Raising a lower bound a few operators at a time: 5 electrons in 5 orbitals of CH₃O···H···AlH₂ with H1 1.66 Å from O and 1.60 Å from Al

The reacting complex CH₃O···H···AlH₂, with H1 1.66 Å from O and 1.60 Å from Al, in a straight line. Its heavy atoms lie in the xy plane. We keep 5 electrons in 5 localized ROHF/def2-SVP orbitals of the doublet, and freeze the other 28. Filled in the mean field: 1 = σ(H1–Al), 2 = pz(O). Half filled: 3 = p(O). Empty: 4 = pz(Al), 5 = σ*(H1–Al).

Let a_p and b_p remove an up and a down electron from orbital p, and E_pq = a_p†a_q + b_p†b_q. Then H = Σ h_pq E_pq + ½ Σ (pq|rs) (E_pq E_rs − δ_qr E_ps) is defined by these rounded integrals, with h_pq = h_qp and (pq|rs) = (qp|rs) = (rs|pq). Any others are set to zero. That can drop small repulsion integrals. With that and the rounding, this H is only a model of the active space. Energies are in millihartree.
h11 = −1880, h22 = −2496, h33 = −2437, h44 = −925, h55 = −1126, h13 = 242, h15 = −249, h24 = 30, h35 = −157
(11|11) = 539, (11|22) = 278, (11|33) = 306, (11|44) = 272, (11|55) = 458, (22|22) = 774, (22|33) = 675, (22|44) = 152, (22|55) = 239, (33|33) = 726, (33|44) = 163, (33|55) = 263, (44|44) = 312, (44|55) = 277, (55|55) = 427
(12|12) = 3, (13|13) = 37, (14|14) = 18, (15|15) = 108, (23|23) = 36, (25|25) = 2, (34|34) = 2, (35|35) = 17, (45|45) = 23
(11|13) = 43, (11|15) = 114, (11|35) = 7, (22|13) = −96, (22|15) = 40, (22|24) = −17, (22|35) = 75, (33|13) = −101, (33|15) = 46, (33|24) = −14, (33|35) = 80, (44|13) = 30, (44|15) = −22, (44|24) = 3, (44|35) = −18, (55|13) = 35, (55|15) = 94, (55|35) = 2
(12|14) = 2, (12|23) = −8, (13|24) = 3, (13|35) = −18, (14|34) = 6, (14|45) = −18, (15|35) = 17, (23|25) = 6, (24|35) = −2, (34|45) = −6

E₀ is the lowest energy of this finite-basis H for 5 electrons with total spin 1/2. ⟨H⟩ is linear in the moments γ_pq = ⟨E_pq⟩ and Γ(pq|rs) = ⟨E_pq E_rs⟩ − δ_qr γ_ps, the spin-free one- and two-electron reduced density matrices (RDMs). As H is real, we can take the state to be real, with γ_pq = γ_qp and Γ(pq|rs) = Γ(rs|pq) = Γ(qp|sr). Minimizing ⟨H⟩ over all values of the moments that meet a chosen set of necessary conditions is a semidefinite program, and gives a lower bound (the variational 2-RDM method, or bootstrap).

Our operators are the excitations E_pq, the triplet excitations M_pq = √6 b_p†a_q, the singlet pairs S_pq = b_q a_p + b_p a_q, the triplet pairs T_pq = √6 a_q a_p, the hole pairs S† and T†, and c_p = √2 a_p and c†. The square roots only clear fractions. Averaging a state over all directions of its spin leaves γ and Γ unchanged, so we always do so, for trial states too. Then γ and Γ determine the averages of our operators' products. Normal ordering gives
⟨E_pq†E_rs⟩ = δ_pr γ_qs + Γ(qp|rs)
⟨M_pq†M_rs⟩ = 3δ_pr γ_qs − Γ(qp|rs) − 2Γ(qs|rp)
⟨S_pq†S_rs⟩ = Γ(pr|qs) + Γ(ps|qr)
⟨T_pq†T_rs⟩ = Γ(pr|qs) − Γ(ps|qr)
For holes, add 2δ_pq w_rs + 2δ_rs w_pq − δ_ps w_rq − δ_rq w_ps to each Γ(pq|rs), where w = δ − γ.

The N-representability conditions that we impose are:
- Sum rules, two for the number of electrons and one for the total spin: Σ γ_pp = 5, Σ_r Γ(pq|rr) = 4γ_pq and Σ Γ(pq|qp) = −4.
- Box bounds: 0 ≤ γ_pp ≤ 2, 0 ≤ Γ(pp|qq) ≤ 4, and any other γ is within ±1 and Γ within ±2.
- ⟨A†A⟩ ≥ 0 for each single operator A above.
- The square O†O has ⟨O†O⟩ ≥ 0 for every real combination O of the operators in a chosen basis, so that their moment matrix ⟨A†B⟩ is positive semidefinite. It has a block for each type of operator, and the constant 1 counts as type E. Complete blocks give the P (S, T), Q (S†, T†) and G (E, M) conditions.

This H is small enough to diagonalize, so we do that first. To make a trial state, we take the main kets of the exact lowest state, and optimize and round their amplitudes. This trial state, which we don't normalize, gives an upper bound. In its kets, pq creates the singlet pair a_p†b_q† + a_q†b_p†, pp creates a_p†b_p†, and a lone p creates a_p†.
ψ = 100|11 22 3⟩ − 9|22 55 3⟩ + 4|13 22 5⟩ + 2|15 22 3⟩ − 2|22 44 3⟩ + 2|22 55 1⟩ − |11 22 5⟩ + |11 24 3⟩ + |24 33 1⟩
Its energy is U ≈ −6892.956, and its correlation energy, counted from its first ket, is 12.0. The orbitals hold 1.98, 2.00, 1.00, 0.00 and 0.02 electrons. By the gap we mean U minus the lower bound, and by a gain or loss a rise or fall of the lower bound. We also solve with complete blocks beforehand, and use that bound and E₀ to judge our progress and decide when to stop.

We start with the operators that come nearest to annihilating ψ, those whose ⟨A†A⟩ in ψ is under 0.1 times its average over all states with this number and spin:
Block E: all but the constant, E11, E22, E31, E32, E33, E41, E42, E43, E51, E52 and E53
Block M: all but M31, M32, M33, M41, M42, M43, M51, M52 and M53
Block S: all but S11, S12, S13, S22 and S23
Block S†: all but S34†, S35†, S44†, S45† and S55†
Block T: all but T12, T13 and T23
Block T†: all but T34†, T35† and T45†
Block c: c4, c5
Block c†: c1†, c2†
The bound is then −7404.

At each step we look for single operators or small groups that would rule out the current minimizer, and shortlist them, mainly by cheap estimates that use ψ. We try each candidate by solving again, and keep the one that raises the bound most per operator. Those that we show or work through are picked afterwards: the winner, and a sample that favours large gains and violations. Choices are made before rounding, and ties or very near ties are broken arbitrarily. Gains, losses and computed bounds follow from the rounded gaps, so a very small gain or loss shows as zero. Moments, matrix entries, weights and other diagnostics are each rounded from unrounded values, so they can disagree in the last digits, or show as zero when small. Numbers are computed in floating point unless they are called proved. Proved bounds are rounded outwards, and the windows between them come from the printed numbers, as do percentages. By the minimizer we mean the optimal moments, taken near their analytic centre if they aren't unique.

The dual solution is a certificate: it writes ⟨H⟩ as the bound plus nonnegative terms, such as weighted squares. A term's slack is its value in ψ, so the slacks add up to the gap and show where the bound, or ψ, falls short. In a tight certificate, an operator's square can therefore have a large weight only if the operator nearly annihilates ψ. A certificate's split into squares isn't unique, so squares that we quote in different places can come from different splits.

Step 1. The gap is 511. We try 47 candidates, and show 14.
Slack in each block or other part of the certificate, leaving out any that rounds to zero: box bounds 483, single operators 16, E 1, M 4, S 2, S† 3, T† 2.
Terms with most slack, taking at most one from each block: 108(2 + Γ(15|15)) has 197; 36(2 − Γ(13|35)) has 70.
(a) The minimizer has Γ(15|35) = −2 (−0.02 in ψ; coefficient 34 in ⟨H⟩, counting every term with this moment), γ11 = 1.67, γ55 = 0.26, Γ(11|55) = 0.01, Γ(15|51) = 0.00, Γ(33|55) = 0.30 and Γ(35|53) = 0.08. For O = M35 − 0.7 M51,
⟨O†O⟩ = [3γ55 − 2Γ(33|55) − Γ(35|53)] + 0.49[3γ11 − 2Γ(11|55) − Γ(15|51)] + 4.2Γ(15|35) = 0.10 + 2.45 − 8.40 = −5.85, against 2.9 in ψ.
Adding M51 would constrain Γ(15|15), Γ(15|35) and γ15, whose box-bound terms have slack 197 + 67 + 18 = 282. It gains 224.
(b) The minimizer has Γ(15|35) = −2 (−0.02 in ψ; coefficient 34 in ⟨H⟩) and Γ(15|15) = −2 (−0.18 in ψ; coefficient 108 in ⟨H⟩). For A = S55†, B = S11† and C = S13†,
⟨A†A⟩ = 4 − 4γ55 + 2Γ(55|55) = 3.01
⟨A†B⟩ = 2Γ(15|15) = −4, ⟨B†B⟩ = 4 − 4γ11 + 2Γ(11|11) = 0.07
⟨A†C⟩ = 2Γ(15|35) = −4, ⟨B†C⟩ = −2γ13 + 2Γ(11|13) = −0.12, ⟨C†C⟩ = 2 − γ11 − γ33 + Γ(11|33) + Γ(13|31) = 0.20
So O = A + 0.9B + 0.9C has ⟨O†O⟩ = −11, against 3.3 in ψ.
Adding S55† would constrain Γ(15|15), Γ(15|35), γ15 and Γ(25|25), whose box-bound terms have slack 197 + 67 + 18 + 4 = 286. It gains 274.
Gains from other candidates: E22, E31 and E42 → 112; E31 → 73; E32 → 23; E43 → 19; E51 → 238; M41 → 66; M52 → 43; S11 → 228; T34† → 0; T45† → 15; c1 → 6; c3 → 1.
We keep S55†, which puts a singlet pair into σ*(H1–Al). The new certificate has S55† in the square of S11† + 0.37 S55† + 0.31 S13† + 0.19 S33† + …, with weight 73, and its cross terms with S55† supply all of the coefficient 108 of Γ(15|15) in ⟨H⟩.

In tables, O combines the new operators, and perhaps some already in the basis, so that its square has a negative average at the minimizer.

Step 2. The gap is 237.4. We try 43 candidates, and show 9.
Slack by part: box bounds 193, single operators 13, M 1, S 2, S† 24, T† 4.
Terms with most slack: 36(2 − Γ(13|35)) has 70; 18(2 + Γ(14|14)) has 35.
The minimizer has γ24 = 1 (0.02 in ψ; coefficient 60 in ⟨H⟩) and γ35 = −0.89 (−0.01 in ψ; coefficient −314 in ⟨H⟩). For A = T23†, B = T34† and C = T45†,
⟨A†A⟩ = 6 − 3γ22 − 3γ33 + Γ(22|33) − Γ(23|32) = 0.11
⟨A†B⟩ = 3γ24 + Γ(23|34) − Γ(24|33) = 1.78, ⟨B†B⟩ = 6 − 3γ33 − 3γ44 + Γ(33|44) − Γ(34|43) = 1.56
⟨A†C⟩ = Γ(24|35) − Γ(25|34) = 2, ⟨B†C⟩ = 3γ35 + Γ(34|45) − Γ(35|44) = −3.18, ⟨C†C⟩ = 6 − 3γ44 − 3γ55 + Γ(44|55) − Γ(45|54) = 3.30
So O = A − 0.9B − 0.8C has ⟨O†O⟩ = −7.5, against 6.1 in ψ.
Adding T34† and T45† would constrain Γ(13|24), Γ(24|35) and γ24, whose box-bound terms have slack 12 + 8 + 6 = 26. They gain 4.5, and separately they gain 0.0 and 2.9.
Other candidates:
add | O | ⟨O†O⟩ | in ψ | gain
E22 | E35 + 0.9 E22 | −2.4 | 3.2 | 10.5
E31 | E35 − 0.9 E31 | −2.5 | 0.70 | 60.1
E53 | E13 − 0.8 E53 | −1.9 | 0.54 | 64.2
M41 | M34 − 0.8 M41 | −6.8 | 3.8 | 55.7
M43 | M14 − 0.9 M43 | −7.8 | 2.4 | 24.1
M52 | M23 − M52 | −6.8 | 5.9 | 25.0
S13 | S44 + 0.9 S13 | −6.2 | 0.81 | 51.9
S35† | S22† + 0.9 S35† | −6.6 | 0.80 | 69.8
We keep S35†, which puts a singlet pair into p(O) and σ*(H1–Al).

Step 3. The gap is 167.6. We try 41 candidates, and show 6.
Terms with most slack: 18(2 + Γ(14|14)) has 35; the square of S11† + 0.52 S13† + 0.5 S55† − 0.37 S35† + … with weight 42 has 32; 12(2 + Γ(14|34)) has 24.
The minimizer has Γ(14|34) = −2 (0.00 in ψ; coefficient 12 in ⟨H⟩), γ33 = 1.22, γ44 = 0.88, Γ(11|44) = 0.93, Γ(14|41) = −0.46, Γ(33|44) = 1.37 and Γ(34|43) = −0.80. For O = M14 − M43,
⟨O†O⟩ = [3γ44 − 2Γ(11|44) − Γ(14|41)] + [3γ33 − 2Γ(33|44) − Γ(34|43)] + 6Γ(14|34) = 1.24 + 1.72 − 12.00 = −9.04, against 3.0 in ψ.
Adding M43 would constrain Γ(14|34) and Γ(24|35), whose box-bound terms have slack 24 + 8 = 32. It gains 39.1.
Other candidates:
add | O | ⟨O†O⟩ | in ψ | gain
E41 | E34 + 0.8 E41 | −2.4 | 1.3 | 51.9
M51 | M13 + 0.8 M15 − 0.4 M51 | −0.54 | 0.67 | 6.9
S13 | S44 + 0.9 S13 | −6.2 | 0.81 | 30.3
S44† | S11† + S44† | −7.1 | 3.9 | 63.3
T34† | T23† − 0.6 T34† | −1.3 | 1.0 | 2.8
We keep S44†, which puts a singlet pair into pz(Al). The new certificate has S44† in the square of S15† + 0.59 S11† + 0.39 S13† + 0.35 S44† + …, with weight 22, and its cross terms with S44† supply all of the coefficient 18 of Γ(14|14) in ⟨H⟩.

Step 4. The gap is 104.3. We try 35 candidates, and show 7.
Terms with most slack: the square of S11† + 0.56 S13† + 0.5 S55† − 0.41 S35† + … with weight 40 has 32; 6.4Γ(22|22) has 13.
The minimizer has Γ(33|44) = 1.28 (0.00 in ψ), Γ(15|33) = −0.76 (0.00 in ψ; coefficient 92 in ⟨H⟩), Γ(15|44) = 0.38 (0.00 in ψ; coefficient −44 in ⟨H⟩), γ33 = 1.26, γ44 = 0.82, γ55 = 0.32, Γ(15|51) = −0.01, Γ(33|33) = 0.58 and Γ(44|44) = 0.01. For O = E15 − 0.9 E44 + 0.8 E33,
⟨O†O⟩ = [γ55 + Γ(15|51)] + 0.81[γ44 + Γ(44|44)] + 0.64[γ33 + Γ(33|33)] − 1.8Γ(15|44) + 1.6Γ(15|33) − 1.44Γ(33|44) = 0.31 + 0.67 + 1.18 − 0.68 − 1.22 − 1.84 = −1.58, against 0.66 in ψ.
Adding E33 gains 47.8.
Other candidates:
add | O | ⟨O†O⟩ | in ψ | gain
M32 | M14 − 0.9 M32 | −4.3 | 2.4 | 4.1
M41 | M23 − 0.9 M41 | −1.5 | 4.8 | 0.2
M51 | M13 + 0.8 M15 − 0.4 M51 | −0.51 | 0.67 | 6.5
M52 | M34 + 0.8 M52 | −4.4 | 3.8 | 2.0
S11 | S55 + 0.3 S11 | −0.36 | 0.18 | 13.2
T34† | T12† + 0.9 T34† | −1.0 | 2.4 | 2.7
We keep E33, which counts the electrons in p(O).

Step 5. The gap is 56.5. We try 34 candidates, and show 11.
Slack by part: box bounds 20, E 11, M 3, S 1, S† 20, T† 2.
Terms with most slack: the square of S11† + 0.52 S15† + 0.36 S13† + 0.3 S55† + … with weight 89 has 15; 6.0(2 + Γ(13|24)) has 12; the square of E44 − 0.85 E35 − 0.76 E15 − 0.43 E33 + … with weight 57 has 11.
(a) The minimizer has Γ(24|35) = 2 (0.00 in ψ; coefficient −4 in ⟨H⟩), γ22 = 1.69, γ55 = 0.10, Γ(24|42) = 0.08 and Γ(35|53) = −0.01. For O = E35 − 0.7 E42,
⟨O†O⟩ = [γ55 + Γ(35|53)] + 0.49[γ22 + Γ(24|42)] − 1.4Γ(24|35) = 0.09 + 0.87 − 2.80 = −1.84, against 1.0 in ψ.
Adding E42 gains 17.5.
(b) The minimizer has Γ(13|24) = −2 (−0.02 in ψ; coefficient 6 in ⟨H⟩), γ44 = 0.23, Γ(11|44) = 0.23, Γ(14|23) = 0, Γ(14|41) = −0.11, Γ(22|33) = 1.60 and Γ(23|32) = −0.80. For O = M14 − 0.8 M32,
⟨O†O⟩ = [3γ44 − 2Γ(11|44) − Γ(14|41)] + 0.64[3γ22 − 2Γ(22|33) − Γ(23|32)] + 1.6[2Γ(13|24) + Γ(14|23)] = 0.34 + 1.71 − 6.40 = −4.35, against 1.9 in ψ.
Adding M32 gains 3.5.
(c) The minimizer has Γ(15|15) = −0.43 (−0.18 in ψ; coefficient 108 in ⟨H⟩), Γ(11|11) = 1.87 and Γ(55|55) = 0.01. For O = S55 + 0.2 S11,
⟨O†O⟩ = 2Γ(55|55) + 0.08Γ(11|11) + 0.8Γ(15|15) = 0.020 + 0.150 − 0.344 = −0.174, against 0.049 in ψ.
Adding S11 gains 7.1.
Gains from other candidates: E31 → 13.1; E31 and E53 → 22.8; M43 → 3.6; M51 → 6.6; M52 → 2.4; S34† → 0.0; T12 → 0.0; T34† → 0.1.
We keep E42, which moves an electron from pz(O) to pz(Al).

Step 6. The gap is 39.0. We try 33 candidates, and show 9.
Terms with most slack: the square of S11† + 0.54 S15† + 0.39 S13† + 0.3 S55† + … with weight 88 has 15; the square of E44 − 0.9 E35 − 0.78 E15 − 0.45 E33 + … with weight 52 has 11.
The minimizer has Γ(15|15) = −0.44 (−0.18 in ψ; coefficient 108 in ⟨H⟩), Γ(15|44) = 0.095 (0.00 in ψ; coefficient −44 in ⟨H⟩), γ11 = 1.88, γ44 = 0.23, γ55 = 0.089, Γ(15|51) = −0.007 and Γ(44|44) = 0.00. For O = E15 − 0.4 E44 + 0.2 E51,
⟨O†O⟩ = [γ55 + Γ(15|51)] + 0.16[γ44 + Γ(44|44)] + 0.04[γ11 + Γ(15|51)] − 0.96Γ(15|44) + 0.4Γ(15|15) = 0.082 + 0.037 + 0.075 − 0.091 − 0.176 = −0.073, against 0.025 in ψ.
Adding E51 gains 7.0.
Other candidates:
add | O | ⟨O†O⟩ | in ψ | gain
E11 | E33 + 0.9 E15 − 0.9 E44 − 0.5 E11 | −0.35 | 0.022 | 12.2
E31 | E35 − 0.5 E31 | −0.24 | 0.20 | 3.5
M33 | M15 + 0.9 M24 + 0.4 M33 | −0.33 | 0.43 | 1.7
M41 | M25 − 0.2 M23 + 0.1 M41 | −0.021 | 0.058 | 0.0
M53 | M13 + 0.3 M15 + 0.2 M53 | −0.059 | 0.13 | 1.1
S11 | S55 + 0.2 S11 | −0.18 | 0.049 | 7.3
S13 | S35 − 0.7 S55 − 0.5 S13 | −0.22 | 0.19 | 3.4
T34† | T23† − 0.2 T34† | −0.077 | 0.11 | 0.1
We keep E11, which counts the electrons in σ(H1–Al). The sum E11 + E55 counts the electrons in σ(H1–Al) and σ*(H1–Al) together, and that number fluctuates much less than its parts: its variance is 0.0023 in ψ, against 0.036 for E11 alone. The new certificate has E11 in the square of E44 − 0.78 E33 − 0.73 E35 + 0.61 E13 + 0.48 E55 + 0.42 E11 + …, with weight 61, and its cross terms with E11 supply 31 of the coefficient 86 of Γ(11|13) in ⟨H⟩.

Step 7. The gap is 26.83. We try 32 candidates.
Slack by part: E 4.5, M 2.4, S 1.1, S† 17.2, T 0.3, T† 1.3.
Terms with most slack: the square of S11† + 0.63 S13† + 0.27 S55† − 0.21 S35† + … with weight 74 has 11; the square of E55 + 0.87 E13 + 0.82 E24 − 0.5 E35 + … with weight 10 has 2.7.
As a check, we then solve for each operator not yet in block E, with these gains: the constant → 10.94; E22 → 10.94; E31 → 3.47; E32 → 0.01; E41 → 0.00; E43 → 0.00; E51 → 6.98; E52 → 0.01; E53 → 2.60.
And for each not yet in block M: M31 → 3.04; M32 → 0.01; M33 → 1.51; M41 → 0.00; M42 → 0.03; M43 → 0.00; M51 → 5.32; M52 → 0.01; M53 → 0.50.
And for each not yet in block S: S11 → 8.98; S12 → 0.01; S13 → 2.57; S22 → 0.10; S23 → 0.00.
And for each not yet in block S†: S34† → 0.00; S45† → 0.02.
And for each not yet in block T: T12 → 0.00; T13 → 0.12; T23 → 0.00.
And for each not yet in block T†: T34† → 0.00; T35† → 0.13; T45† → 0.04.
The best of these is also the best of our candidates. We keep the constant.

Step 8. The gap is 15.89. We try 28 candidates, and show 9.
Slack by part: E 2.9, M 0.6, S 2.0, S† 9.0, T 0.4, T† 1.0.
Terms with most slack: the square of S11† + 0.78 S13† + 0.25 S15† + 0.21 S55† + … with weight 83 has 5.7; the square of S55 + 0.52 S15 + 0.09 S44 + 0.06 S33 + … with weight 56 has 2.0.
(a) The minimizer has Γ(15|15) = −0.34 (−0.18 in ψ; coefficient 108 in ⟨H⟩), Γ(11|11) = 1.93 and Γ(55|55) = 0.000. For O = S55 + 0.2 S11,
⟨O†O⟩ = 2Γ(55|55) + 0.08Γ(11|11) + 0.8Γ(15|15) = 0.000 + 0.154 − 0.272 = −0.118, against 0.049 in ψ.
Adding S11 gains 7.38.
(b) The minimizer has Γ(13|31) = −0.89 (−0.99 in ψ; coefficient 37 in ⟨H⟩) and Γ(13|35) = 0.30 (0.06 in ψ; coefficient −36 in ⟨H⟩). For A = T13† and B = T35†,
⟨A†A⟩ = 6 − 3γ11 − 3γ33 + Γ(11|33) − Γ(13|31) = 0.002
⟨A†B⟩ = 3γ15 + Γ(13|35) − Γ(15|33) = 0.26, ⟨B†B⟩ = 6 − 3γ33 − 3γ55 + Γ(33|55) − Γ(35|53) = 2.95
So O = A − 0.1B has ⟨O†O⟩ = −0.021, against 0.044 in ψ.
Adding T35† gains 0.55.
(c) The minimizer has Γ(13|24) = −0.40 (−0.02 in ψ; coefficient 6 in ⟨H⟩), γ11 = 1.93, γ44 = 0.05, Γ(13|31) = −0.89 and Γ(24|42) = −0.05. For O = E24 + 0.3 E31,
⟨O†O⟩ = [γ44 + Γ(24|42)] + 0.09[γ11 + Γ(13|31)] + 0.6Γ(13|24) = 0.000 + 0.094 − 0.240 = −0.146, against 0.078 in ψ.
Adding E31 gains 3.33.
Gains from other candidates: E32 → 0.02; M32 → 0.02; M33 → 1.61; M53 → 0.26; S34† → 0.00; T13 → 0.64.
We keep S11, which takes a singlet pair from σ(H1–Al). To see why S55 and S11 go together, note that S55|22 55 3⟩ = S11|11 22 3⟩. These kets have amplitudes −9 and 100 in ψ, so they cancel in S55 + 0.09 S11. Its square averages to 0.0016 in ψ, against 0.034 for S55 alone. The new certificate has S11 in the square of S55 + 0.2 S35 + 0.12 S15 + 0.12 S11 + …, with weight 126, and its cross terms with S11 supply 60 of the coefficient 108 of Γ(15|15) in ⟨H⟩.

Step 9. The gap is 8.51. We try 28 candidates, and show 9.
Terms with most slack: the square of S13† + 0.34 S11† − 0.21 S35† + 0.19 S15† + … with weight 88 has 3.4; the square of E55 + 0.99 E11 + 0.91 E44 − 1.75 + … with weight 94 has 1.4.
add | O | ⟨O†O⟩ | in ψ | gain
E31 | E24 + 0.3 E31 | −0.11 | 0.078 | 3.03
E32 | E34 − 0.1 E32 | −0.0041 | 0.0085 | 0.01
E53 | E13 + 0.2 E42 − 0.2 E53 | −0.046 | 0.10 | 1.35
M32 | M14 − 0.2 M32 | −0.13 | 0.11 | 0.00
M33 | M15 + 0.6 M11 + 0.5 M24 + 0.2 M33 | −0.022 | 0.12 | 0.18
M42 | M13 − 0.4 M22 − 0.1 M42 | −0.014 | 0.082 | 0.00
M53 | M13 + 0.7 M55 + 0.1 M53 | −0.025 | 0.044 | 1.02
S13 | S35 − 0.2 S13 | −0.051 | 0.025 | 2.55
T35† | T13† − 0.1 T35† | −0.026 | 0.044 | 0.54
We keep E31, which moves an electron from σ(H1–Al) to p(O). Note that E35|13 22 5⟩ = E31|11 22 3⟩ and E35|15 22 3⟩ = E31|11 22 3⟩. In ψ, |13 22 5⟩, |15 22 3⟩ and |11 22 3⟩ have amplitudes 4, 2 and 100, so they cancel in E35 − 0.06 E31. Its square averages to 0.0082 in ψ, against 0.012 for E35 alone. The new certificate has E31 in the square of E35 − 0.58 E55 − 0.33 E24 − 0.16 E31 + 1.41 + …, with weight 46, and its cross terms with E31 supply 4.8 of the coefficient 6 of Γ(13|24) in ⟨H⟩.

Step 10. The gap is 5.48. We try 31 candidates, and show 12.
Slack by part: E 1.7, M 0.9, S 0.4, S† 2.2, T 0.2, T† 0.1.
Terms with most slack: the square of S13† + 0.63 S11† + 0.4 S15† − 0.14 S35† + … with weight 76 has 1.8; the square of E35 − 0.97 E11 − 0.94 E55 + 1.9 + … with weight 68 has 0.9.
(a) The minimizer has Γ(15|35) = −0.086 (−0.02 in ψ; coefficient 34 in ⟨H⟩), Γ(11|11) = 1.96, Γ(11|13) = −0.05, Γ(11|33) = 1.99, Γ(13|31) = −0.97, Γ(15|15) = −0.213 and Γ(55|55) = 0.023. For O = S55 + 0.2 S13 + 0.1 S11,
⟨O†O⟩ = 2Γ(55|55) + 0.04[Γ(11|33) + Γ(13|31)] + 0.02Γ(11|11) + 0.8Γ(15|35) + 0.4Γ(15|15) + 0.08Γ(11|13) = 0.046 + 0.041 + 0.039 − 0.069 − 0.085 − 0.004 = −0.032, against 0.026 in ψ.
Adding S13 gains 1.29.
(b) The minimizer has Γ(15|35) = −0.09 (−0.02 in ψ; coefficient 34 in ⟨H⟩) and Γ(15|15) = −0.21 (−0.18 in ψ; coefficient 108 in ⟨H⟩). For A = M15, B = M51 and C = M53,
⟨A†A⟩ = 3γ55 − 2Γ(11|55) − Γ(15|51) = 0.067
⟨A†B⟩ = −3Γ(15|15) = 0.64, ⟨B†B⟩ = 3γ11 − 2Γ(11|55) − Γ(15|51) = 5.90
⟨A†C⟩ = −3Γ(15|35) = 0.26, ⟨B†C⟩ = 3γ13 − 2Γ(13|55) − Γ(15|53) = −0.14, ⟨C†C⟩ = 3γ33 − 2Γ(33|55) − Γ(35|53) = 2.98
So O = A − 0.1B − 0.1C has ⟨O†O⟩ = −0.027, against 0.024 in ψ.
Adding M51 and M53 gains 1.08, and separately they gain 0.72 and 0.30.
(c) The minimizer has γ33 = 1.014 (1.000 in ψ) and Γ(13|31) = −0.968 (−0.988 in ψ; coefficient 37 in ⟨H⟩). For A = T13† and B = T35†,
⟨A†A⟩ = 6 − 3γ11 − 3γ33 + Γ(11|33) − Γ(13|31) = 0.0052
⟨A†B⟩ = 3γ15 + Γ(13|35) − Γ(15|33) = 0.151, ⟨B†B⟩ = 6 − 3γ33 − 3γ55 + Γ(33|55) − Γ(35|53) = 2.90
So O = A − 0.05B has ⟨O†O⟩ = −0.0027, against 0.028 in ψ.
Adding T35† gains 0.02.
Gains from other candidates: E51 → 0.86; E53 → 0.67; M33 → 0.10; M33 and M51 → 2.07; M33, M51 and M53 → 2.91; M41 → 0.01; M51 → 0.72; S45† → 0.00; T34† → 0.00.
We keep S13, which takes a singlet pair from σ(H1–Al) and p(O).

Step 11. The gap is 4.19. We try 27 candidates, and show 8.
add | O | ⟨O†O⟩ | in ψ | gain
E41 | E21 + 0.7 E23 + 0.03 E41 | −0.0013 | 0.0013 | 0.02
E51 | E15 − E24 + 0.2 E51 | −0.030 | 0.025 | 0.45
E53 | E24 + 0.7 E13 − 0.2 E53 | −0.017 | 0.028 | 0.57
M33 | M55 + 0.2 M15 − 0.1 M22 + 0.03 M33 | −0.0013 | 0.010 | 0.08
M33, M51 | M15 + 0.1 M33 − 0.1 M51 | −0.029 | 0.013 | 1.84
M52 | M34 − 0.3 M54 − 0.2 M25 − 0.1 M45 + 0.04 M52 | −0.0014 | 0.010 | 0.00
S22 | S24 − 0.03 S22 | −0.00089 | 0.0028 | 0.01
T35† | T13† − 0.06 T35† | −0.00092 | 0.030 | 0.00
We keep M33 and M51. Note that M15|22 55 3⟩ = −M51|11 22 3⟩. These kets have amplitudes −9 and 100 in ψ, so they cancel in M15 − 0.09 M51. Its square averages to 0.0060 in ψ, against 0.054 for M15 alone. The new certificate has M51 in the square of M15 + 0.14 M55 − 0.1 M51 − 0.09 M11 + …, with weight 125, and its cross terms with M51 supply 73 of the coefficient 108 of Γ(15|15) in ⟨H⟩.

Step 12. The gap is 2.351. We try 24 candidates, and show 9.
Terms with most slack: the square of E11 + E55 − 0.68 E35 − 1.82 + … with weight 77 has 0.6; the square of M15 + 0.54 M55 − 0.29 M11 − 0.09 M51 + … with weight 88 has 0.35.
add | O | ⟨O†O⟩ | in ψ | gain
E53 | E24 + 0.6 E13 − 0.2 E53 | −0.021 | 0.029 | 0.454
M31 | M11 − 0.43 M44 − 0.26 M22 + 0.21 M13 − 0.02 M31 − 0.01 M51 | −0.00045 | 0.010 | 0.013
M42 | M15 + 0.3 M44 + 0.1 M13 − 0.1 M51 + 0.05 M33 − 0.02 M42 | −0.00052 | 0.0042 | 0.000
M43 | M25 + 0.1 M43 | −0.0093 | 0.030 | 0.000
M53 | M15 − 0.7 M24 + 0.1 M33 − 0.1 M51 − 0.07 M53 | −0.011 | 0.020 | 0.512
S22 | S55 − 0.6 S24 − 0.27 S35 + 0.1 S11 + 0.1 S13 + 0.02 S22 | −0.00043 | 0.0039 | 0.007
S23 | S45 − 0.1 S23 | −0.014 | 0.010 | 0.000
S34† | S23† + 0.1 S34† | −0.0061 | 0.0081 | 0.002
S34†, S45† | S23† + 0.1 S34† − 0.1 S45† | −0.012 | 0.028 | 0.030
We keep M53, which moves an electron from p(O) to σ*(H1–Al) and flips its spin. The new certificate has M53 in the square of M15 − 0.18 M11 − 0.1 M51 − 0.024 M53 + …, with weight 162, and its cross terms with M53 supply 23 of the coefficient 34 of Γ(15|35) in ⟨H⟩.

Step 13. The gap is 1.839. We try 22 candidates, and show 10.
Slack by part: E 0.94, M 0.32, S 0.21, S† 0.29, T 0.08.
add | O | ⟨O†O⟩ | in ψ | gain
E51 | E15 + 0.7 E33 + 0.1 E51 − 0.7 | −0.0039 | 0.00063 | 0.054
E52 | E34 + 0.04 E52 | −0.0029 | 0.0037 | 0.019
E53 | E24 + 0.5 E13 − 0.2 E53 | −0.019 | 0.031 | 0.389
M42 | M44 − 0.5 M11 − 0.03 M42 | −0.00058 | 0.0052 | 0.003
M52 | M34 + 0.03 M52 | −0.0032 | 0.0068 | 0.030
S12 | S14 − 0.03 S12 | −0.00082 | 0.00089 | 0.012
S22 | S24 − 0.65 S55 − 0.3 S33 − 0.07 S11 − 0.04 S13 − 0.04 S22 | −0.0012 | 0.0055 | 0.004
S45† | S23† − 0.4 S25† − 0.03 S45† | −0.0018 | 0.0015 | 0.002
T23 | T45 − 0.07 T23 | −0.012 | 0.015 | 0.043
T45† | T23† + 0.4 T12† − 0.03 T45† | −0.0047 | 0.0055 | 0.006
We keep E53, which moves an electron from p(O) to σ*(H1–Al).

With 14 operators added, the bound is −6894.406 and the gap is 1.450. We stop here, because little is left to gain in this way.

Gains from completing one block: E → 0.134; M → 0.061; S → 0.005; S† → 0.003; T → 0.000; T† → 0.001.
Completing every block, which gives all of P, Q and G, would leave a gap of 1.172. Adding the T1 and T2 conditions as well, ⟨O†O + OO†⟩ ≥ 0 for every cubic O, would leave 0.274.

To see which of the first 12 choices still matter, we take each out of the final basis in turn:
operators | gain when added | loss if removed now
S55† | 274 | 4.22
S35† | 69.8 | 23.87
S44† | 63.3 | 0.083
E33 | 47.8 | 0.068
E42 | 17.5 | 0.004
E11 | 12.2 | 14.21
1 | 10.94 | 7.00
S11 | 7.38 | 1.135
E31 | 3.03 | 0.866
S13 | 1.29 | 0.888
M33, M51 | 1.84 | 1.88
M53 | 0.512 | 0.447

The sum-of-squares certificate for the conditions that we chose, rounded to rational numbers and verified in exact arithmetic, proves E₀ ≥ −6894.406. These are some of its main squares:
weight | operator | slack
266 | E55 + E11 + 0.71 E44 − 1.91 + … | 0.31
165 | M15 − 0.13 M11 − 0.12 M55 − 0.1 M51 + … | 0.21
95 | S44 + 0.08 S55 + 0.04 S11 + 0.03 S13 + … | 0.13
19 | S11† + 0.56 S15† + 0.45 S33† + 0.24 S24† + … | 0.05
16 | E35 + 0.25 E33 − 0.2 E44 − 0.35 + … | 0.15
5.9 | S55 + 0.39 S33 − 0.24 S35 − 0.18 S24 + … | 0.01
The sum E11 + E55 counts the electrons in σ(H1–Al) and σ*(H1–Al) together, and that number fluctuates much less than its parts: its variance is 0.0023 in ψ, against 0.036 for E55 alone.

With the trial state, we have proved −6894.406 ≤ E₀ ≤ −6892.956, a window of 1.450, or 12% of ψ's correlation energy. Our earlier diagonalization gave E₀ ≈ −6893.152, so the lower bound is off by 1.254 and the upper by 0.196.